Proving the ground-state spin of a seven-site cluster with 13 bonds as a hopping varies

The seven sites have one orbital each, and the 13 bonds are 1–2–…–7, 1–3, 1–4, 1–5, 2–4, 2–5, 3–5 and 4–6. The Hamiltonian is H = −t Σ hᵢⱼ + U Σ nᵢ↑nᵢ↓ + V Σ (nᵢ − 1)(nⱼ − 1), where hᵢⱼ = Σσ (c†ᵢσ cⱼσ + h.c.) hops along a bond. Here t = −1, U = 6 and V = 2 on the bonds, so energies are in units of |t|.

Let H(λ) be this Hamiltonian with the hopping on 1–2 multiplied by λ. E(S) is the finite model's lowest energy with six electrons and total spin S. Which spin is lowest at each point of 0.2 ≤ λ ≤ 1.6?

Lower bounds are rounded down, intervals where the spin is proved are rounded inwards, and those that contain a crossing outwards. Percentages come from the printed intervals.

Values on a grid prove nothing in between, but each E is a minimum of functions linear in λ, and so is concave. It therefore lies above the chord through any two lower bounds, between their points, and below the straight line ⟨H(λ)⟩ of any one trial state, whose slope is that state's hopping energy on the scaled bonds per unit λ. The lower bounds below come from verified Cholesky factorizations (the numbers of multiplets are 588 for S = 1 and 140 for S = 2; 1.2 s in all), and the lines from the lowest state at each point, rounded upwards.

λ | E(1) ≥ | line above E(1) | E(2) ≥ | line above E(2) | other spins ≥
0.2 | −5.5181 | −5.6961 + 0.8906λ | −5.4100 | −5.353 − 0.2846λ | −5.3013
0.296 | −5.4371 | −5.6723 + 0.7951λ | −5.4378 | −5.3505 − 0.2948λ | −5.2290
0.32 | −5.4183 | −5.664 + 0.7683λ | −5.4449 | −5.3497 − 0.2973λ | −5.2128
0.5 | −5.3689 | −5.2367 − 0.264λ | −5.5002 | −5.3418 − 0.3166λ | −5.1795
1 | −5.5184 | −5.1824 − 0.3359λ | −5.6723 | −5.2999 − 0.3723λ | −5.3435
1.5 | −5.8101 | −3.7653 − 1.3631λ | −5.8730 | −5.2271 − 0.4304λ | −5.7895
1.6 | −5.9507 | −3.6365 − 1.4463λ | −5.9166 | −5.2087 − 0.4423λ | −5.9349

The lines above E(2) from λ = 1 and 1.5 meet at λ ≈ 1.253, at a height of −5.7664. The nearest rival chord, under E(1), is at −5.6660 there and clears both ends too, so S = 2 on that whole interval. Between λ = 1.6 and 1.5, the chord under E(2) minus the line −3.6365 − 1.4463λ above E(1) goes from 0.03398 to −0.06705, which gives S = 1 from 1.6 down to 1.5664. Between λ = 1.5 and 1.6, the chord under E(1) minus the line −5.2271 − 0.4304λ above E(2) goes from 0.0626 to −0.03496, which gives S = 2 from 1.5 up to 1.564. The points were chosen one at a time, each near the middle of a stretch that was still open, skipping any where the two lowest E(S) nearly tie numerically at both ends. Using every interval's chords and the lines from its two ends, they decide this much:

point added | proved | share of the range left open
0.2 and 1.6 | S = 1 on (0.2, 0.28) and (1.59, 1.6) | 94%
1 | S = 1 on (0.2, 0.28) and (1.57, 1.6); S = 2 on (0.59, 1.47) | 29%
0.5 | S = 1 on (0.2, 0.29) and (1.57, 1.6); S = 2 on (0.34, 1.47) | 11%
1.5 | S = 1 on (0.2, 0.29) and (1.567, 1.6); S = 2 on (0.339, 1.564) | 3.7%
0.32 | S = 1 on (0.2, 0.2947) and (1.5664, 1.6); S = 2 on (0.2965, 1.5643) | 0.28%
0.296 | S = 1 on (0.2, 0.2952) and (1.5664, 1.6); S = 2 on (0.2955, 1.5643) | 0.17%

The triplet and the quintet cross somewhere in 0.2952 ≤ λ ≤ 0.2955. At λ = 0.296 their lines' slopes are 0.7951 and −0.2948, so raising λ favours the quintet. The quintet and the triplet cross somewhere in 1.5643 ≤ λ ≤ 1.5664. At λ = 1.6 their lines' slopes are −0.4423 and −1.4463, so raising λ favours the triplet.